A trion in a parabolic dot, at coupling 0.5

In the 3D continuum and in oscillator units, H = Σ (pᵢ² + rᵢ²)/2 + 0.5Σ qᵢqⱼ/rᵢⱼ, with each pair counted once, q = −1 for two particles and q = 1 for one, and no exchange symmetry imposed. Bound the lowest energy E.

Final and intermediate bounds are rounded outwards (lower ones down, upper ones up). Gaps come from the printed numbers.

1. Hall and Post's identity. Σ pᵢ² = ((Σ pᵢ)² + Σ (pᵢ − pⱼ)²)/3, and the same holds for positions. A pair has r = rᵢⱼ, −i∇ = (pᵢ − pⱼ)/2 and g = (3/2)qᵢqⱼ times the coupling. H is the centre of mass, at 3/2, plus 2/3 of a sum over pairs of h = −∇² + r²/4 + g/r, with g = 0.75 for one −− pair and −0.75 for two +− pairs. Replacing each h by its lowest level bounds E from below. That is an s level, so only s levels count here. At g = 0 the first two are 3/2 and 7/2. In the first, ⟨1/r⟩ = √(2/π), which is between 0.79788 and 0.79789, ⟨r⟩ is twice that, and 1/r has the variance 1 − 2/π < 0.3634.

2. Shared kinetic energy and Bazley. An attraction can take a share t of the kinetic energy, which makes a hydrogen atom at −g²/(4t) and leaves an oscillator scaled by √(1 − t). By Cauchy–Schwarz, a repulsion lifts the lowest level by at least g/⟨r⟩, up to the next s level (Bazley).
g = 0.75: h ≥ 1.5 + min(0.75/(2·0.79789), 2) ≥ 1.96998
g = −0.75: h ≥ 1.5·√0.6 − 0.75²/(4·0.4) ≥ 0.81033
So E ≥ 3/2 + (2/3)·1.96998 + (4/3)·0.81033 ≥ 3.8937.

3. Temple's inequality. In the ground state at g = 0, h has the mean 3/2 + g√(2/π) and the variance g²(1 − 2/π). If the mean is below the second s level, the lowest is at least mean − variance/(second − mean). A repulsion only raises levels, and for an attraction, Weyl's inequality bounds the second s level by the oscillator's second plus the atom's first.
g = 0.75: the second s level is at least 3.5, and the mean is between 2.09841 and 2.09842, so h ≥ 2.09841 − 0.3634·0.75²/(3.5 − 2.09842) ≥ 1.95256, and step 2's value stays.
g = −0.75: the second s level is at least 3.5·√0.74 − 0.75²/(4·0.26) ≥ 2.469, and the mean is between 0.90158 and 0.90159, so h ≥ 0.90158 − 0.3634·0.75²/(2.469 − 0.90159) ≥ 0.77116, and step 2's value stays.
So Temple's inequality gains nothing here.

4. A squeezed Gaussian. Any state's mean energy bounds E from above. Take the ground state without charges, and multiply the variance of each relative (Jacobi) mode by some u, which makes its energy 0.75(u + 1/u). A pair whose variance is multiplied by s has ⟨1/r⟩ = √(2/π)/√s. A like pair has its group's factor. The variance of a +− pair comes from each particle's offset from its group's centre, with the share (n − 1)/(2n) for a group of n, and the rest from the centres' separation. Take u = 1.05 for the mode within the negative charges and 0.82 for the motion of one sign against the other. A +− pair's variance is then multiplied by (1/4)·1.05 + (3/4)·0.82 = 0.8775.
The relative oscillators give 0.75·(1.05 + 1/1.05 + 0.82 + 1/0.82) ≤ 3.03142, and the charges 0.5·√(2/π)·(1/√1.05 − 2/√0.8775) ≤ −0.46243. So E ≤ 3/2 + 3.03142 − 0.46243 ≤ 4.0690.

Result: 3.8937 ≤ E ≤ 4.0690. The gap is 22.0% of the attraction in the free ground state, 2·0.5·√(2/π) ≈ 0.798. So the charges lower the energy from 9/2.

Second case. H = Σ (pᵢ² + rᵢ²)/2 + 0.67Σ qᵢqⱼ/rᵢⱼ, with each pair counted once, q = −1 for two particles and q = 1 for one, and no exchange symmetry imposed.

1. Hall and Post's identity. H is the centre of mass, at 3/2, plus 2/3 of a sum over pairs of h = −∇² + r²/4 + g/r, with g = 1.005 for one −− pair and −1.005 for two +− pairs.

2. Shared kinetic energy and Bazley.
g = 1.005: h ≥ 1.5 + min(1.005/(2·0.79789), 2) ≥ 2.12978
g = −1.005: h ≥ 1.5·√0.5 − 1.005²/(4·0.5) ≥ 0.55564
So E ≥ 3/2 + (2/3)·2.12978 + (4/3)·0.55564 ≥ 3.6607.

3. Temple's inequality.
g = 1.005: the second s level is at least 3.5, and the mean is between 2.30187 and 2.30188, so h ≥ 2.30187 − 0.3634·1.005²/(3.5 − 2.30188) ≥ 1.99552, and step 2's value stays.
g = −1.005: the second s level is at least 3.5·√0.66 − 1.005²/(4·0.34) ≥ 2.100, and the mean is between 0.69812 and 0.69813, so h ≥ 0.69812 − 0.3634·1.005²/(2.100 − 0.69813) ≥ 0.43629, and step 2's value stays.
So Temple's inequality gains nothing here.

4. A squeezed Gaussian. Take u = 1.05 for the mode within the negative charges and 0.77 for the motion of one sign against the other. A +− pair's variance is then multiplied by (1/4)·1.05 + (3/4)·0.77 = 0.84.
The relative oscillators give 0.75·(1.05 + 1/1.05 + 0.77 + 1/0.77) ≤ 3.05332, and the charges 0.67·√(2/π)·(1/√1.05 − 2/√0.84) ≤ −0.64485. So E ≤ 3/2 + 3.05332 − 0.64485 ≤ 3.9085.

Result: 3.6607 ≤ E ≤ 3.9085. The gap is 23.2% of the attraction in the free ground state, 2·0.67·√(2/π) ≈ 1.07. So the charges lower the energy from 9/2.

Third case. H = Σ (pᵢ² + rᵢ²)/2 + 0.93Σ qᵢqⱼ/rᵢⱼ, with each pair counted once, q = −1 for two particles and q = 1 for one, and no exchange symmetry imposed.

1. Hall and Post's identity. H is the centre of mass, at 3/2, plus 2/3 of a sum over pairs of h = −∇² + r²/4 + g/r, with g = 1.395 for one −− pair and −1.395 for two +− pairs.

2. Shared kinetic energy and Bazley.
g = 1.395: h ≥ 1.5 + min(1.395/(2·0.79789), 2) ≥ 2.3741
g = −1.395: h ≥ 1.5·√0.4 − 1.395²/(4·0.6) ≥ 0.1378
So E ≥ 3/2 + (2/3)·2.3741 + (4/3)·0.1378 ≥ 3.266.

3. Temple's inequality.
g = 1.395: the second s level is at least 3.5, and the mean is between 2.6130 and 2.6131, so h ≥ 2.6130 − 0.3634·1.395²/(3.5 − 2.6131) ≥ 1.8156, and step 2's value stays.
g = −1.395: the second s level is at least 3.5·√0.55 − 1.395²/(4·0.45) ≥ 1.514, and the mean is between 0.3869 and 0.3870, so h ≥ 0.3869 − 0.3634·1.395²/(1.514 − 0.3870) ≥ −0.2406, and step 2's value stays.
So Temple's inequality gains nothing here.

4. A squeezed Gaussian. Take u = 1.05 for the mode within the negative charges and 0.7 for the motion of one sign against the other. A +− pair's variance is then multiplied by (1/4)·1.05 + (3/4)·0.7 = 0.7875.
The relative oscillators give 0.75·(1.05 + 1/1.05 + 0.7 + 1/0.7) ≤ 3.0983, and the charges 0.93·√(2/π)·(1/√1.05 − 2/√0.7875) ≤ −0.9482. So E ≤ 3/2 + 3.0983 − 0.9482 ≤ 3.651.

Result: 3.266 ≤ E ≤ 3.651. The gap is 26.0% of the attraction in the free ground state, 2·0.93·√(2/π) ≈ 1.48. So the charges lower the energy from 9/2.